From DQ towards DQG, one inequality at a time: H₂PSeH, (4e, 4o)

The model geometry is Cs, with these bond lengths in Å: P–Se 2.27; P–H1, P–H2 1.42; Se–H3 1.47. Angles: H1–P–Se 97°, H3–Se–P 93°. Dihedral: H1–P–Se–H3 133°. H is the Coulomb Hamiltonian of 4 electrons in the 4 natural orbitals of a ¹A′ CASSCF/cc-pVDZ solution, with 24 inner orbitals (17 a′, 7 a″) kept full. This finite model is defined by its integrals in double precision, and its lower bounds say nothing about the continuum.

Orbitals (Cs labels; main atomic weights):
1 (a′): σ(Se–H3); Se 4p 60%, H3 1s 28%
2 (a′): σ(P–Se); Se 4p 52%, P 3p 28%
3 (a′): σ*(P–Se, Se–H3); Se 4p 47%, P 3p 28%
4 (a′): σ*(P–Se, Se–H3); Se 4p 33%, H3 1s 31%, P 3p 16%

The determinant Φ with occupations |2200⟩ lies at −2742.2996 hartree. E is H's lowest singlet eigenvalue, in millihartree (mEh) from there, and −E will be called the correlation energy. Starting from the DQ lower bound, how much does each short violated inequality of type G buy?

Energy bounds are rounded outwards (lower ones down, upper ones up). The gaps and percentages that follow come from the printed numbers.

⟨H⟩ is linear in the one- and two-electron density matrices (the moments), so its minimum under conditions that every state obeys is a lower bound, here certified in interval arithmetic. The minimizing moments are called the optimum. With annihilators a, occupations n = a†a and their total N, ⟨B†B⟩ ≥ 0 for any linear combination B of monomials aa (D), a†a† (Q) or a†a (G). The moments are spin-invariant, and obey the sum rules ⟨X(N − 4)⟩ = ⟨XS_z⟩ = 0 for X = 1 or a†a.

Full CI (20 ¹A′ functions) gives a state Ψ with the leading weights |2200⟩ 0.971, |1111⟩ 0.010, |2020⟩ 0.0072, |0202⟩ 0.0051, |0220⟩ 0.0022, |2002⟩ 0.0019 and occupations 1.973, 1.970, 0.031, 0.026. Ψ proves E ≤ −29.647 and is numerically exact, so a lower bound's gap to that is its own slack. DQ gives E ≥ −47.31, a gap of 60% of the correlation energy, and DQG gives E ≥ −30.494 (2.9%, in 0.02 s). Each step below finds a few monomials that expose a violation in the last optimum, imposes the condition on all their combinations (a small block of its matrix), and minimizes again. Progress is given as a share of the way from DQ to DQG. Moments are uncertified, and those of the DQ optimum include the occupations 1.959, 1.959, 0.041, 0.041.

Step 1. The optimum violates G on orbitals 3, 4 [σ*(P–Se, Se–H3)]. Take B₁ = a†₃↑a₄↓ and B₂ = a†₄↑a₃↓.
rounded mean of | Ψ | DQ
B₁†B₁ = (1−n₃↑)n₄↓ = n₄↓ − n₃↑n₄↓ | 0.007 | −0.002
B₂†B₂ = n₃↓(1−n₄↑) = n₃↓ − n₃↓n₄↑ | 0.010 | −0.002
B₁†B₂ = a†₄↓a₃↑a†₄↑a₃↓ = −a†₄↑a†₄↓a₃↓a₃↑ | −0.007 | −0.014
The last column's −0.002 for B₁ is already impossible, and the cross term makes it worse. For B = B₁ + B₂, ⟨B†B⟩ = −0.002 − 0.002 − 2×0.014 = −0.032, against 0.003 in Ψ. Then E ≥ −44.00, up by 3.31, and 20% of the way.

Step 2. The optimum violates G on orbitals 1 [σ(Se–H3)], 2 [σ(P–Se)] and 3, 4 [σ*(P–Se, Se–H3)]. Take B₁ = a†₃↑a₂↑, B₂ = a†₁↑a₄↑ and B₃ = a†₂↓a₃↓.
rounded mean of | Ψ | after step 1
B₁†B₁ = n₂↑(1−n₃↑) = n₂↑ − n₂↑n₃↑ | 0.980 | 0.978
B₂†B₂ = (1−n₁↑)n₄↑ = n₄↑ − n₁↑n₄↑ | 0.008 | 0.018
B₃†B₃ = (1−n₂↓)n₃↓ = n₃↓ − n₂↓n₃↓ | 0.011 | 0.018
B₁†B₂ = a†₂↑a₃↑a†₁↑a₄↑ = −a†₁↑a†₂↑a₄↑a₃↑ | 0.004 | 0.132
B₁†B₃ = a†₂↑a₃↑a†₂↓a₃↓ = a†₂↑a†₂↓a₃↓a₃↑ | −0.085 | −0.144
B₂†B₃ = a†₄↑a₁↑a†₂↓a₃↓ = −a†₂↓a†₄↑a₃↓a₁↑ | −0.001 | 0.000
For B = B₁ − 3B₂ + 3B₃, the last column gives ⟨B†B⟩ = 0.978 + 9×0.018 + 9×0.018 − 6×0.132 − 6×0.144 − 18×0.000 = −0.354, against 0.635 in Ψ. Then E ≥ −41.72, up by 2.28, and 33% of the way.

Step 3. The optimum violates G on orbitals 1 [σ(Se–H3)] and 2 [σ(P–Se)]. Take B₁ = a†₁↑a₁↓ and B₂ = a†₂↑a₂↓.
rounded mean of | Ψ | after step 2
B₁†B₁ = (1−n₁↑)n₁↓ = n₁↓ − n₁↑n₁↓ | 0.005 | 0.001
B₂†B₂ = (1−n₂↑)n₂↓ = n₂↓ − n₂↑n₂↓ | 0.005 | 0.001
B₁†B₂ = a†₁↓a₁↑a†₂↑a₂↓ = a†₁↓a†₂↑a₂↓a₁↑ | −0.005 | −0.006
In the last column the cross term's size exceeds the Cauchy–Schwarz limit √(0.001×0.001) = 0.001. For B = B₁ + B₂, ⟨B†B⟩ = 0.001 + 0.001 − 2×0.006 = −0.010, against 0.000 in Ψ. Then E ≥ −39.14, up by 2.58, and 49% of the way.

Step 4. The optimum violates G on orbitals 1 [σ(Se–H3)], 2 [σ(P–Se)] and 3, 4 [σ*(P–Se, Se–H3)]. Take B₁ = a†₃↓a₂↓, B₂ = a†₄↓a₁↓ and B₃ = a†₁↑a₄↑.
rounded mean of | Ψ | after step 3
B₁†B₁ = n₂↓(1−n₃↓) = n₂↓ − n₂↓n₃↓ | 0.980 | 0.982
B₂†B₂ = n₁↓(1−n₄↓) = n₁↓ − n₁↓n₄↓ | 0.982 | 0.982
B₃†B₃ = (1−n₁↑)n₄↑ = n₄↑ − n₁↑n₄↑ | 0.008 | 0.018
B₁†B₂ = a†₂↓a₃↓a†₄↓a₁↓ = −a†₂↓a†₄↓a₃↓a₁↓ | −0.008 | −0.005
B₁†B₃ = a†₂↓a₃↓a†₁↑a₄↑ = −a†₁↑a†₂↓a₄↑a₃↓ | 0.052 | 0.110
B₂†B₃ = a†₁↓a₄↓a†₁↑a₄↑ = a†₁↑a†₁↓a₄↓a₄↑ | −0.072 | −0.110
For B = B₁ − B₂ − 7B₃, the last column gives ⟨B†B⟩ = 0.982 + 0.982 + 49×0.018 + 2×0.005 − 14×0.110 − 14×0.110 = −0.224, against 0.634 in Ψ. Then E ≥ −37.74, up by 1.40, and 57% of the way.

Step 5. The optimum violates G on orbitals 1 [σ(Se–H3)] and 2 [σ(P–Se)]. Take B₁ = a†₂↑a₁↓ and B₂ = a†₁↑a₂↓.
rounded mean of | Ψ | after step 4
B₁†B₁ = n₁↓(1−n₂↑) = n₁↓ − n₁↓n₂↑ | 0.010 | −0.002
B₂†B₂ = (1−n₁↑)n₂↓ = n₂↓ − n₁↑n₂↓ | 0.008 | −0.002
B₁†B₂ = a†₁↓a₂↑a†₁↑a₂↓ = −a†₁↑a†₁↓a₂↓a₂↑ | −0.006 | −0.007
The last column's −0.002 for B₁ is already impossible, and the cross term makes it worse. For B = B₁ + B₂, ⟨B†B⟩ = −0.002 − 0.002 − 2×0.007 = −0.018, against 0.006 in Ψ. Then E ≥ −37.31, up by 0.43, and 59% of the way.

Step 6. The optimum violates G on orbitals 3, 4 [σ*(P–Se, Se–H3)]. Take B₁ = a†₃↑a₄↓ and B₂ = a†₃↑a₃↓.
rounded mean of | Ψ | after step 5
B₁†B₁ = (1−n₃↑)n₄↓ = n₄↓ − n₃↑n₄↓ | 0.007 | 0.002
B₂†B₂ = (1−n₃↑)n₃↓ = n₃↓ − n₃↑n₃↓ | 0.006 | 0.000
B₁†B₂ = (1 − n₃↑)a†₄↓a₃↓ | 0.002 | 0.005
In the last column B₂ has a mean square of about zero, which by Cauchy–Schwarz leaves no room for such a cross term. For B = B₁ − B₂, ⟨B†B⟩ = 0.002 + 0.000 − 2×0.005 = −0.008, against 0.009 in Ψ. Then E ≥ −36.89, up by 0.42, and 62% of the way.

Step 7. The optimum violates G on orbitals 1 [σ(Se–H3)] and 2 [σ(P–Se)]. Take B₁ = a†₁↑a₂↓, B₂ = a†₂↑a₁↓ and B₃ = a†₁↑a₁↓.
rounded mean of | Ψ | after step 6
B₁†B₁ = (1−n₁↑)n₂↓ = n₂↓ − n₁↑n₂↓ | 0.0081 | 0.0055
B₂†B₂ = n₁↓(1−n₂↑) = n₁↓ − n₁↓n₂↑ | 0.0098 | 0.0052
B₃†B₃ = (1−n₁↑)n₁↓ = n₁↓ − n₁↑n₁↓ | 0.0052 | 0.0034
B₁†B₂ = a†₂↓a₁↑a†₂↑a₁↓ = −a†₂↑a†₂↓a₁↓a₁↑ | −0.0064 | −0.0053
B₁†B₃ = (1 − n₁↑)a†₂↓a₁↓ | 0.0022 | 0.0041
B₂†B₃ = −n₁↓a†₁↑a₂↑ | 0.0022 | 0.0051
For B = B₁ + B₂ − B₃, the last column gives ⟨B†B⟩ = 0.0055 + 0.0052 + 0.0034 − 2×0.0053 − 2×0.0041 − 2×0.0051 = −0.0149, against 0.0015 in Ψ. Then E ≥ −35.83, up by 1.06, and 68% of the way.

Step 8. The optimum violates G on orbitals 1 [σ(Se–H3)], 2 [σ(P–Se)] and 3, 4 [σ*(P–Se, Se–H3)]. Take B₁ = a†₃↓a₂↓, B₂ = a†₄↓a₁↓ and B₃ = a†₂↑a₃↑.
rounded mean of | Ψ | after step 7
B₁†B₁ = n₂↓(1−n₃↓) = n₂↓ − n₂↓n₃↓ | 0.9798 | 0.9834
B₂†B₂ = n₁↓(1−n₄↓) = n₁↓ − n₁↓n₄↓ | 0.9818 | 0.9819
B₃†B₃ = (1−n₂↑)n₃↑ = n₃↑ − n₂↑n₃↑ | 0.0105 | 0.0164
B₁†B₂ = a†₂↓a₃↓a†₄↓a₁↓ = −a†₂↓a†₄↓a₃↓a₁↓ | −0.0076 | −0.0029
B₁†B₃ = a†₂↓a₃↓a†₂↑a₃↑ = a†₂↑a†₂↓a₃↓a₃↑ | −0.0846 | −0.0986
B₂†B₃ = a†₁↓a₄↓a†₂↑a₃↑ = −a†₁↓a†₂↑a₄↓a₃↑ | 0.0515 | 0.1015
For B = B₁ − B₂ + 8B₃, the last column gives ⟨B†B⟩ = 0.9834 + 0.9819 + 64×0.0164 + 2×0.0029 − 16×0.0986 − 16×0.1015 = −0.1809, against 0.4712 in Ψ. Then E ≥ −35.32, up by 0.51, and 71% of the way.

Step 9. The optimum violates G on orbitals 1 [σ(Se–H3)], 2 [σ(P–Se)] and 3, 4 [σ*(P–Se, Se–H3)]. Take B₁ = a†₃↑a₂↑, B₂ = a†₃↓a₂↓ and B₃ = a†₁↑a₄↑.
rounded mean of | Ψ | after step 8
B₁†B₁ = n₂↑(1−n₃↑) = n₂↑ − n₂↑n₃↑ | 0.9798 | 0.9823
B₂†B₂ = n₂↓(1−n₃↓) = n₂↓ − n₂↓n₃↓ | 0.9798 | 0.9823
B₃†B₃ = (1−n₁↑)n₄↑ = n₄↑ − n₁↑n₄↑ | 0.0085 | 0.0166
B₁†B₂ = a†₂↑a₃↑a†₃↓a₂↓ = −a†₂↑a†₃↓a₃↑a₂↓ | 0.0004 | 0.0002
B₁†B₃ = a†₂↑a₃↑a†₁↑a₄↑ = −a†₁↑a†₂↑a₄↑a₃↑ | 0.0035 | 0.0960
B₂†B₃ = a†₂↓a₃↓a†₁↑a₄↑ = −a†₁↑a†₂↓a₄↑a₃↓ | 0.0515 | 0.0992
For B = B₁ + B₂ − 9B₃, the last column gives ⟨B†B⟩ = 0.9823 + 0.9823 + 81×0.0166 + 2×0.0002 − 18×0.0960 − 18×0.0992 = −0.2040, against 1.6589 in Ψ. Then E ≥ −35.25, up by 0.07, and 72% of the way.

Step 10. The optimum violates G on orbitals 1 [σ(Se–H3)], 2 [σ(P–Se)] and 3, 4 [σ*(P–Se, Se–H3)]. Take B₁ = a†₄↑a₃↑, B₂ = a†₂↑a₁↑ and B₃ = a†₃↓a₄↓.
rounded mean of | Ψ | after step 9
B₁†B₁ = n₃↑(1−n₄↑) = n₃↑ − n₃↑n₄↑ | 0.01531 | 0.00363
B₂†B₂ = n₁↑(1−n₂↑) = n₁↑ − n₁↑n₂↑ | 0.01502 | 0.00360
B₃†B₃ = (1−n₃↓)n₄↓ = n₄↓ − n₃↓n₄↓ | 0.01298 | 0.00248
B₁†B₂ = a†₃↑a₄↑a†₂↑a₁↑ = a†₂↑a†₃↑a₄↑a₁↑ | 0.00480 | −0.00001
B₁†B₃ = a†₃↑a₄↑a†₃↓a₄↓ = a†₃↑a†₃↓a₄↓a₄↑ | 0.00683 | 0.00302
B₂†B₃ = a†₁↑a₂↑a†₃↓a₄↓ = a†₁↑a†₃↓a₄↓a₂↑ | 0.00707 | 0.00195
For B = B₁ + B₂ − 2B₃, the last column gives ⟨B†B⟩ = 0.00363 + 0.00360 + 4×0.00248 − 2×0.00001 − 4×0.00302 − 4×0.00195 = −0.00275, against 0.03625 in Ψ. Then E ≥ −35.22, up by 0.03, and 72% of the way.

Some later steps, taken in the same way:
step | type | the block's lowest eigenvalue | E ≥ | of the way | gap over −E
15 | G | −0.00015 | −35.09 | 73% | 18%
17 | G | −0.000004 | −35.09 | 73% | 18%

At step 10, withdrawing the block of step 1, 2, 3, 4, 5, 6, 7, 8, 9 or 10 would cost under 0.01, under 0.01, 0.98, 0.45, under 0.01, under 0.01, 1.21, 0.61, 0.05 or 0.03 mEh. After step 17 the search finds nothing more to add. After step 17, the whole matrix still has an eigenvalue of −0.054 in G.